An electron and two charges in a hard spheroid

Let r₁ and r₂ be the distances from z = −0.5 and z = 0.5 on the axis. An electron is kept to r₁ + r₂ < 1.5, with ψ = 0 on the boundary and H = −½∇² + 1/r₁ − 2/r₂, in effective atomic units. Enclose E, the lowest level with L_z = 2, in the 3D continuum.

Bounds are rounded outwards (lower ones down, upper ones up), as are the least and greatest ratios before they are added. Gaps come from the printed numbers.

Removing the wall and the repulsion gives E ≥ −2/9.

With ξ, η = (r₁ ± r₂) and ψ = (x + iy)² f(ξ)g(η), 2r₁r₂(H − ε)ψ/ψ = α(ξ) + β(η), where
  αf = (1 − ξ²)f″ − 6ξf′ − (½εξ² + ξ)f,
  βg = (η² − 1)g″ + 6ηg′ + (½εη² − 3η)g.
For positive f and g that vanish at the wall, min α + min β ≥ 0 proves E ≥ ε, and max α + max β ≤ 0 proves E ≤ ε, since (H − ε)ψ/ψ then has one sign (Barta). Put ξ = 1 + ½t in f and η = 1 − 2t in g, with derivatives in t from now on. When a quotient's numerator and denominator are expanded in t^j(1 − t)^(n − j), it is a weighted mean of the ratios of their coefficients.

At ε = 44:
  αf = −(4t + t²)f″ − (12 + 6t)f′ − (23 + 22.5t + 5.5t²)f, and a finite α needs f″(1) = −(18/5)f′(1),
  f = (1 − t)(18 − 17t + 4t²) = 18 − 35t + 21t² − 4t³,
  α = (6 − 56t + 95.5t² + 3.5t³ − 22t⁴)/(18 − 17t + 4t²),
  with ratios 6/18 ≈ 0.333, −32/55 ≈ −0.582, −36.5/61 ≈ −0.598, 50.5/29 ≈ 1.741, 27/5 ≈ 5.400.
  βg = −(t − t²)g″ − (3 − 6t)g′ + (19 − 82t + 88t²)g,
  g = 2 + 11t + 7t² − 37t³ − t⁴ + 26t⁵ − 2t⁶ − 5t⁷,
  β = (5 + 55t + 60t² − 1173t³ + 2685t⁴ − 1284t⁵ − 2075t⁶ + 1937t⁷ + 234t⁸ − 440t⁹)/(2 + 11t + 7t² − 37t³ − t⁴ + 26t⁵ − 2t⁶ − 5t⁷),
  with ratios 5/2 ≈ 2.500, 100/29 ≈ 3.448, 680/167 ≈ 4.072, 1207/488 ≈ 2.473, 617/792 ≈ 0.779, 1126/733 ≈ 1.536, 1779/381 ≈ 4.669, 243/107 ≈ 2.271, 39/16 ≈ 2.438, 4/1 ≈ 4.000.
Since −0.60 + 0.77 > 0, E ≥ 44.

At ε = 52:
  αf = −(4t + t²)f″ − (12 + 6t)f′ − (27 + 26.5t + 6.5t²)f,
  f = (1 − t)(34 − 25t − 6t² + 9t³ − 2t⁴) = 34 − 59t + 19t² + 15t³ − 11t⁴ + 2t⁵,
  α = (−210 + 228t − 108.5t² + 62.5t³ − 45.5t⁴ − 5.5t⁵ + 13t⁶)/(34 − 25t − 6t² + 9t³ − 2t⁴),
  with ratios −210/34 ≈ −6.176, −1032/179 ≈ −5.765, −2118.5/379 ≈ −5.590, −2291.5/415 ≈ −5.522, −1379/249 ≈ −5.538, −463/78 ≈ −5.936, −66/10 ≈ −6.600.
  βg = −(t − t²)g″ − (3 − 6t)g′ + (23 − 98t + 104t²)g,
  g = 2 + 13t + 19t² − 46t³ − 63t⁴ + 134t⁵ − 66t⁶ + 8t⁷,
  β = (7 + 29t + 327t² − 1160t³ − 1923t⁴ + 14340t⁵ − 26062t⁶ + 21260t⁷ − 7648t⁸ + 832t⁹)/(2 + 13t + 19t² − 46t³ − 63t⁴ + 134t⁵ − 66t⁶ + 8t⁷),
  with ratios 7/2 ≈ 3.500, 92/31 ≈ 2.968, 811/195 ≈ 4.159, 2529/619 ≈ 4.086, 490/1040 ≈ 0.471, 1682/956 ≈ 1.759, 2525/481 ≈ 5.249, 415/129 ≈ 3.217, 55/18 ≈ 3.056, 2/1 ≈ 2.000.
Since −5.52 + 5.25 < 0, E ≤ 52.

Polynomials fitted to flatten α and β do better, and are checked exactly. Numerical solutions guide the fits and each ε. The ranges are taken at ε ≈ E, and gaps are relative to the rise 48.0 above the free level for charge 2.
degree | range of α | range of β | lower | upper | relative gap | seconds
2 | 31 | 10 | 31 | 98 | 1.4 | 0.1
3 | 1.8 | 7.6 | 42 | 69 | 0.56 | 0.2
4 | 0.78 | 2.3 | 45.7 | 50.8 | 0.11 | 0.2
6 | 0.0057 | 0.27 | 47.57 | 47.98 | 0.0085 | 0.1
8 | 2.5e-5 | 0.018 | 47.753 | 47.781 | 5.8e-4 | 0.2
11 | 2.3e-9 | 2.1e-4 | 47.76693 | 47.76725 | 6.7e-6 | 0.2
15 | 6.4e-14 | 1.3e-7 | 47.76708707 | 47.76708727 | 4.2e-9 | 0.3
α and β approach the separation constants −2.571 and 2.571 (uncertified).

Scaling the wall and both foci together:
focus's z | lower | upper
0.35 | 98.66724 | 98.66725
0.45 | 59.21326 | 59.21327
0.5 | 47.76708 | 47.76709
0.7 | 23.95933 | 23.95935